Two-photon Rabi model: which of two sectors lies lower

A doublet (σz = ±1, σ₊ = σ₋† = |↑⟩⟨↓|) couples to an untruncated oscillator a. In units of a's quantum,
H = a†a + 0.25σz + 0.4(a² + a†²)(σ₊ + σ₋).
E₁ is the lowest energy among the states that H connects to |0,↓⟩ (no quanta), and E₂ the same for |0,↑⟩. Enclose E₂ − E₁.

Bounds are rounded outwards (lower ones down, upper ones up), and pivots are rounded down. Gaps come from the printed numbers.

First sector. a²σ₊ annihilates |0,↓⟩, and a†²σ₊ and a†²σ₋ alternately generate |0,↓⟩, |2,↑⟩, |4,↓⟩, |6,↑⟩, |8,↓⟩, …. In this chain d(n) = ⟨n|H|n⟩ and β(n) = ⟨n−1|H|n⟩², counting sites from 0.
|4j,↓⟩: d(2j) = 4j − 0.25, β(2j) = 0.16(4j)(4j−1).
|4j+2,↑⟩: d(2j+1) = (4j+2) + 0.25 = 4j + 2.25, β(2j+1) = 0.16(4j+2)(4j+1).
Thus d = −0.25, 2.25, 3.75, 6.25, 7.75, 10.25, 11.75, 14.25, … and β = 0, 0.32, 1.92, 4.8, 8.96, 14.4, 21.12, 29.12, ….

Second sector. a²σ₋ annihilates |0,↑⟩, and a†²σ₋ and a†²σ₊ alternately generate |0,↑⟩, |2,↓⟩, |4,↑⟩, |6,↓⟩, |8,↑⟩, ….
|4j,↑⟩: d(2j) = 4j + 0.25, β(2j) = 0.16(4j)(4j−1).
|4j+2,↓⟩: d(2j+1) = (4j+2) − 0.25 = 4j + 1.75, β(2j+1) = 0.16(4j+2)(4j+1).
Thus d = 0.25, 1.75, 4.25, 5.75, 8.25, 9.75, 12.25, 13.75, … and β = 0, 0.32, 1.92, 4.8, 8.96, 14.4, 21.12, 29.12, ….

In the first sector, ψ = (50, −14, 5, −2) has Σψ² = 2725 and Σdψ² = −625 + 441 + 93.75 + 25 = −65.25, and the links subtract 2(700√0.32 + 70√1.92 + 10√4.8) ≥ 1029.7, so ⟨H⟩ ≤ (−65.25 − 1029.7)/2725 ≤ −0.401. For any weight q > 0, a link can lower the energy by at most qψ(n)² + (β/q)ψ(n−1)², by a completed square. So H ≥ diag R, with R(n) = d(n) − q(n) − β(n+1)/q(n+1) and q(0) = 0. In the second sector, q(2j) = 0.64(4j) and q(2j+1) = 0.64(4j+2) give
R(2j) = 4j + 0.25 − 0.64(4j) − 0.25(4j+1) = 0.44j,
R(2j+1) = 4j + 1.75 − 0.64(4j+2) − 0.25(4j+3) = 0.44j − 0.28.
Beyond site 4, R(n) ≥ R(5) = 0.6 ≥ x = −0.026, so there the pivots of H − x, eliminated inwards by p(n) = d(n) − x − β(n+1)/p(n+1), are at least q(n). From q(5) = 6.4, rounding down:
p(4): 8.276 − 14.4/6.4 → 6.026
p(3): 5.776 − 8.96/6.026 → 4.289
p(2): 4.276 − 4.8/4.289 → 3.156
p(1): 1.776 − 1.92/3.156 → 1.167
p(0): 0.276 − 0.32/1.167 → 0.001
All are positive, so E₂ ≥ −0.026 > −0.401 ≥ E₁.

Conversely, for E₂, ψ = (50, −24, 10, −5, 2) has Σψ² = 3205 and Σdψ² = 625 + 1008 + 425 + 143.75 + 33 = 2234.75, and the links subtract 2(1200√0.32 + 240√1.92 + 50√4.8 + 10√8.96) ≥ 2301.7, so ⟨H⟩ ≤ (2234.75 − 2301.7)/3205 ≤ −0.02. For E₁, q(2j) = 0.64(4j) and q(2j+1) = 0.64(4j+2) give
R(2j) = 4j − 0.25 − 0.64(4j) − 0.25(4j+1) = 0.44j − 0.5,
R(2j+1) = 4j + 2.25 − 0.64(4j+2) − 0.25(4j+3) = 0.44j + 0.22.
Beyond site 3, R(n) ≥ R(4) = 0.38 ≥ x = −0.407, and from q(4) = 5.12:
p(3): 6.657 − 8.96/5.12 → 4.907
p(2): 4.157 − 4.8/4.907 → 3.178
p(1): 2.657 − 1.92/3.178 → 2.052
p(0): 0.157 − 0.32/2.052 → 0.001
Hence 0.375 ≤ E₂ − E₁ ≤ −0.02 + 0.407 = 0.387.

With more digits, and the two gaps' sum relative to the splitting of about 0.381:
last site kept | E₁ | E₂ | both gaps/splitting | decided | time
1 | [−0.417, −0.372] | [−0.06, 0.07] | 0.46 | yes | 7 ms
2 | [−0.410, −0.396] | [−0.030, 0.003] | 0.12 | yes | 6 ms
4 | [−0.40539, −0.40451] | [−0.0245, −0.0212] | 0.011 | yes | 7 ms
6 | [−0.405118, −0.405060] | [−0.02382, −0.02353] | 9.1e-4 | yes | 9 ms
8 | [−0.4051005, −0.4050967] | [−0.023753, −0.023730] | 7.0e-5 | yes | 7 ms
So 0.381343 ≤ E₂ − E₁ ≤ 0.381371 from the last row, against 0.5 without the coupling. The last row's upper states have ⟨a†a⟩ ≈ 0.206 and ⟨σz⟩ ≈ −0.858, against ⟨a†a⟩ ≈ 0.574 and ⟨σz⟩ ≈ 0.620 (uncertified).

With the couplings scaled by λ:
λ | E₂ − E₁
0.25 | [0.494, 0.495]
0.5 | [0.477, 0.478]
0.75 | [0.443, 0.444]
1 | [0.381, 0.382]